Moment hierarchy for the mixed-field Ising antiferromagnet on the triangle-decorated hyperoctagon lattice, J = (1, 1), g = 3, h = 0.8

Spins 1/2 with Pauli matrices X, Y, Z sit on the infinite hyperoctagon lattice with an extra site joined to both ends of every bond. Its 3D cell has ten sites (A1 to A4, B1 to B6), and A3(0,1,0) is A3 shifted by (0,1,0) cells. Each cell's 18 bonds form two symmetry classes:
class 1, J₁ = 1: A1–A2, A1–A3(0,1,0), A1–A4(0,0,−1), A2–A3, A2–A4, A3–A4(1,0,0) (original bonds, making a connected net)
class 2, J₂ = 1: A1–B1, A1–B2(0,1,0), A1–B4(0,0,−1), A2–B1, A2–B3, A2–B6, A3–B2, A3–B3, A3–B5, A4–B4, A4–B5(−1,0,0), A4–B6 (making a connected net)
H = Σ J ZᵢZⱼ − h Σ Xᵢ − g Σ Zᵢ counts each bond once, with g = 3 and h = 0.8. Bound the ground-state energy per site, e.

Bounds and proved ranges are rounded outwards (lower ends down, upper ends up). Gaps and percentages come from the printed numbers.

Let z₁, z₂ be the means of ⟨ZZ⟩ over each class, x(A), x(B) those of ⟨X⟩ over each letter's sites and m(A), m(B) those of ⟨Z⟩ over each letter's sites. Then e = 0.6 z₁ + 1.2 z₂ − 0.32 x(A) − 0.48 x(B) − 1.2 m(A) − 1.8 m(B). Squares give a first bound. Products are symmetrized, so that anticommuting strings cancel, and a string outside H is bounded by ±1.
Call A1 site 0 and A2, A3(0,1,0), A4(0,0,−1), B1, B2(0,1,0), B4(0,0,−1) sites 1 to 6, with T₁ = Z₀Z₁+Z₀Z₂+Z₀Z₃, T₂ = Z₀Z₄+Z₀Z₅+Z₀Z₆, T₃ = X₀ and T₄ = Z₀. For V = −1.62 − 0.42 T₁ + T₃ + 0.08 T₄,
  0 ≤ V² = 2.6244 + 1.3608 T₁ − 3.24 T₃ − 0.2592 T₄ + 0.1764 T₁² − 0.84 T₁T₃ − 0.0672 T₁T₄ + T₃² + 0.16 T₃T₄ + 0.0064 T₄².
On average T₁ = 3z₁, T₃ = x(A), T₄ = m(A), T₁² ≤ 9, T₁T₃ = 0, T₁T₄ = 3m(A), T₃² = 1, T₃T₄ = 0 and T₄² = 1, so 4.0824 z₁ − 3.24 x(A) − 0.4608 m(A) ≥ −5.2184.
Call B1 site 0 and A1, A2 sites 1 to 2, with T₁ = Z₀Z₁+Z₀Z₂, T₂ = X₀ and T₃ = Z₀. For V = −1.04 − 0.33 T₁ + 0.27 T₂ + T₃,
  0 ≤ V² = 1.0816 + 0.6864 T₁ − 0.5616 T₂ − 2.08 T₃ + 0.1089 T₁² − 0.1782 T₁T₂ − 0.66 T₁T₃ + 0.0729 T₂² + 0.54 T₂T₃ + T₃².
On average T₁ = 2z₂, T₂ = x(B), T₃ = m(B), T₁² = 2 + 2z₁, T₁T₂ = 0, T₁T₃ = 2m(A), T₂² = 1, T₂T₃ = 0 and T₃² = 1, so 0.2178 z₁ + 1.3728 z₂ − 0.5616 x(B) − 1.32 m(A) − 2.08 m(B) ≥ −2.3723.
Multiplying by 8/81 and 45/52 and adding gives e ≥ −2.56835 + R, with the remainder R = 0.00832 z₁ + 0.012 z₂ + 0.006 x(B) − 0.01219 m(A) (rounded away from zero). Since z₁ ≥ −1, z₂ ≥ −1, x(B) ≥ −1 and m(A) ≤ 1, R ≥ −0.03851. So e ≥ −2.6069.

Any state bounds e from above. These repeat a unit along the given cell vectors, perhaps with commuting or disjoint gates on top, so that interval arithmetic can evaluate them on the infinite lattice.
optimized unit | repeated by | e ≤
20 unentangled spins | (1,1,0) (1,0,1) (0,1,1) | −2.5056
20 spins with 36 commuting gates exp(−iθSᶻSᶻ), one a bond, in local axes | (1,1,0) (1,0,1) (0,1,1) | −2.5065
two 10-site clusters | (1,1,0) (1,0,1) (0,1,1) | −2.5061
two 10-site clusters joined by four 4-site gates | (1,1,0) (1,0,1) (0,1,1) | −2.5064

The matrix ⟨P†Q⟩ over any list of operators is positive semidefinite in every state. A ground state averaged over symmetries keeps its energy, so entries can be equated under translations and 24 point operations, and many vanish or coincide by spin symmetries and time reversal. Optimizing over the remaining entries, or moments, is a semidefinite program, whose dual certificate is verified in interval arithmetic. Lists are centred on A1 and B1, with 1 included, and reach is the sum of an operator's sites' distances from the centre, in bonds. For example, with A1, A2, B1, A3(0,1,0) as sites 0 to 3, the matrix's real part includes
P \ Q | Z₀ | Z₁ | Z₂ | Z₃ | iY₀
Z₀ | 1 | z₁ | z₂ | z₁ | x(A)
Z₁ | z₁ | 1 | z₂ | ⟨Z₁Z₃⟩ | 0
Z₂ | z₂ | z₂ | 1 | ⟨Z₂Z₃⟩ | 0
Z₃ | z₁ | ⟨Z₁Z₃⟩ | ⟨Z₂Z₃⟩ | 1 | 0
iY₀ | x(A) | 0 | 0 | 0 | 1

rung | operators added (how many at each centre) | moments | e ≥ | relative gap to −2.5065 | seconds
1 | X, Y, Z to reach 1 (21+9); H's own bond strings to reach 1 (6+2) | 36 | −2.5211 | 0.58% | <0.1
2 | X, Y, Z to reach 3 (129+81); H's own bond strings to reach 4 (27+15) | 528 | −2.5130 | 0.26% | 0.7
3 | other Pauli strings on bonds to reach 2 (72+24) | 1194 | −2.5078 | 0.052% | 2
4 | H's own bond strings to reach 8 (135+87); other Pauli strings on bonds to reach 4 (216+120) | 4267 | −2.5070 | 0.020% | 42

Starting from rung 3's −2.5078, each group of operators is either dropped or extended by one shell, and the extensions' gains were used to choose rung 4:
operators | e ≥ if dropped | next reach (how many) | moments | e ≥ if extended
X, Y, Z | −2.5101 | 4 (273+177) | 2299 | −2.5075
H's own bond strings | −2.5078 | 5 (51+31) | 1462 | −2.5076
other Pauli strings on bonds | −2.5130 | 3 (168+88) | 2218 | −2.5071
Dropping other Pauli strings on bonds costs most, 0.0052 or 400% of that rung's gap. Of the extensions that were run, that of other Pauli strings on bonds gains most, 0.0007 or 54% of that rung's gap.

Rung 4 raises the −2.6069 worked out above to −2.5070, with a separate certificate that isn't printed. So −2.5070 ≤ e ≤ −2.5065. Diagonalizing 10 sites with periods (1,0,0) (0,1,0) (0,0,1) gives an uncertified −2.2778, which the upper bound rules out for the infinite lattice. Minimizing and maximizing a mean under rung 3 and e ≤ −2.5065 bounds it too.
symmetry-averaged mean | rung 4, uncertified | best trial state | proved range
z₁ | −0.922 | −0.924 | −0.945 to −0.891
z₂ | 0.002 | 0.002 | −0.011 to 0.014
x(A) | 0.280 | 0.275 | not run
x(B) | 0.261 | 0.260 | not run
m(A) | 0.003 | 0.003 | not run
m(B) | 0.965 | 0.965 | 0.954 to 0.974
ZZ on A1–A3 (2 steps) | 0.920 | not run | 0.885 to 0.944
ZZ on A1–B3 (2 steps) | 0.003 | not run | −0.009 to 0.016
ZZ on A1–A3(−1,0,0) (3 steps) | −0.920 | not run | −0.944 to −0.881
ZZ on A1–B5 (3 steps) | 0.003 | not run | not run
ZZ on A1–A2(1,0,0) (4 steps) | 0.920 | not run | not run

At other values of h, rung 3 and a state with commuting gates, its repeating unit and angles chosen afresh for each row, give these bounds, beside some of the rung's uncertified means:
h | e ≥ | e ≤ | relative gap | x(A) | x(B) | ZZ on A1–A3
0.2 | −2.4067 | −2.4066 | 0.0042% | 0.07 | 0.07 | 1.00
0.4 | −2.4268 | −2.4266 | 0.0082% | 0.14 | 0.13 | 0.98
0.6 | −2.4604 | −2.4599 | 0.020% | 0.21 | 0.20 | 0.96
1 | −2.5688 | −2.5664 | 0.094% | 0.37 | 0.32 | 0.86
1.2 | −2.6439 | −2.6397 | 0.16% | 0.45 | 0.38 | 0.79
1.6 | −2.8369 | −2.8269 | 0.35% | 0.64 | 0.50 | 0.56